Model of an ion on its second red and first blue sidebands with a Stark term: lowest level of a sector

A doublet (σz = ±1, σ₊ = σ₋† = |↑⟩⟨↓|) couples to an untruncated oscillator a. In units of a's quantum,
H = a†a + 0.1σz − 0.1σz a†a + 0.4(a²σ₊ + a†²σ₋) + (a†σ₊ + aσ₋).
Enclose the lowest energy E among the states that H connects to |0,↓⟩ (no quanta).

Bounds are rounded outwards (lower ones down, upper ones up). Gaps, misses and percentage errors come from the printed numbers.

a²σ₊ annihilates |0,↓⟩, and a†σ₊ and a†²σ₋ alternately generate |0,↓⟩, |1,↑⟩, |3,↓⟩, |4,↑⟩, |6,↓⟩, …. In this chain d(n) = ⟨n|H|n⟩ and β(n) = ⟨n−1|H|n⟩², counting sites from 0.
|3j,↓⟩: d(2j) = 3j − 0.1 + 0.1(3j) = 3.3j − 0.1, β(2j) = 0.16(3j)(3j−1).
|3j+1,↑⟩: d(2j+1) = (3j+1) + 0.1 − 0.1(3j+1) = 2.7j + 1, β(2j+1) = 3j+1.
Thus d = −0.1, 1, 3.2, 3.7, 6.5, 6.4, 9.8, 9.1, … and β = 0, 1, 0.96, 4, 4.8, 7, 11.52, 10, ….

For any weight q > 0, a link can lower the energy by at most qψ(n)² + (β/q)ψ(n−1)², by a completed square. So H ≥ diag R, with R(n) = d(n) − q(n) − β(n+1)/q(n+1) and q(0) = 0. The weights q(2j) = 0.625(3j) and q(2j+1) = 0.625(3j+1) give
R(2j) = 3.3j − 0.1 − 0.625(3j) − 1.6 = 1.425j − 1.7,
R(2j+1) = 2.7j + 1 − 0.625(3j+1) − 0.256(3j+2) = 0.057j − 0.137.
So R = −1.7, −0.137, −0.275, −0.08, 1.15, … and E ≥ R(0) = −1.7.

Now keep sites 0 to 6 exact. Beyond site 6, R(n) ≥ R(7) = 0.034 ≥ x = −0.788, so there the pivots of H − x, eliminated inwards by p(n) = d(n) − x − β(n+1)/p(n+1), are at least q(n). From q(7) = 6.25, rounding down:
p(6): 10.588 − 10/6.25 → 8.988
p(5): 7.188 − 11.52/8.988 → 5.906
p(4): 7.288 − 7/5.906 → 6.102
p(3): 4.488 − 4.8/6.102 → 3.701
p(2): 3.988 − 4/3.701 → 2.907
p(1): 1.788 − 0.96/2.907 → 1.457
p(0): 0.688 − 1/1.457 → 0.001
All are positive, so E ≥ −0.788. The state ψ = (50, −34, 12, −6, 2, −1) has Σψ² = 3841 and Σdψ² = −250 + 1156 + 460.8 + 133.2 + 26 + 6.4 = 1532.4, and the links subtract 2(1700√1 + 408√0.96 + 72√4 + 12√4.8 + 2√7) ≥ 4550.6, so ⟨H⟩ ≤ (1532.4 − 4550.6)/3841 ≤ −0.785.

The coupling lowers the level by S = d(0) − E ≈ 0.687. Each row is a separate certificate, whose pivots keep more digits than the worked ones.
last site kept | lower (pivots) | upper (chain cut there) | gap/S | time
1 | −0.85 | −0.69 | 0.23 | 3 ms
2 | −0.809 | −0.759 | 0.073 | 3 ms
4 | −0.7873 | −0.7854 | 0.0028 | 4 ms
6 | −0.786681 | −0.786631 | 7.3e-5 | 4 ms
8 | −0.78666684 | −0.78666585 | 1.4e-6 | 4 ms
10 | −0.786666593 | −0.786666576 | 2.5e-8 | 4 ms

The bound −1.7 misses by 133% of S, of which 60% is ⟨R⟩ − R(0) and 40% the dropped squares. Uncertified, ⟨a†a⟩ ≈ 0.460 and ⟨σz⟩ ≈ −0.368.

Second-order perturbation theory about site 0 gives −0.1 − 1/1.1 ≈ −1.009, which is too low by 32% of S. Fourth order adds (1/1.1²)(1/1.1 − 0.96/3.3) ≈ 0.511, and the sum, −0.498, is too high by 42% of S.

With the couplings scaled by λ, new round weights, and the miss and S taken from each row's upper bound:
λ | bound from the least R | E | its miss/S
0.25 | −0.2000 | [−0.1550, −0.1549] | 82%
0.5 | −0.413 | [−0.304, −0.303] | 54%
1.5 | −4.60 | [−1.63, −1.62] | 196%
2 | −16.10 | [−5.35, −5.34] | 205%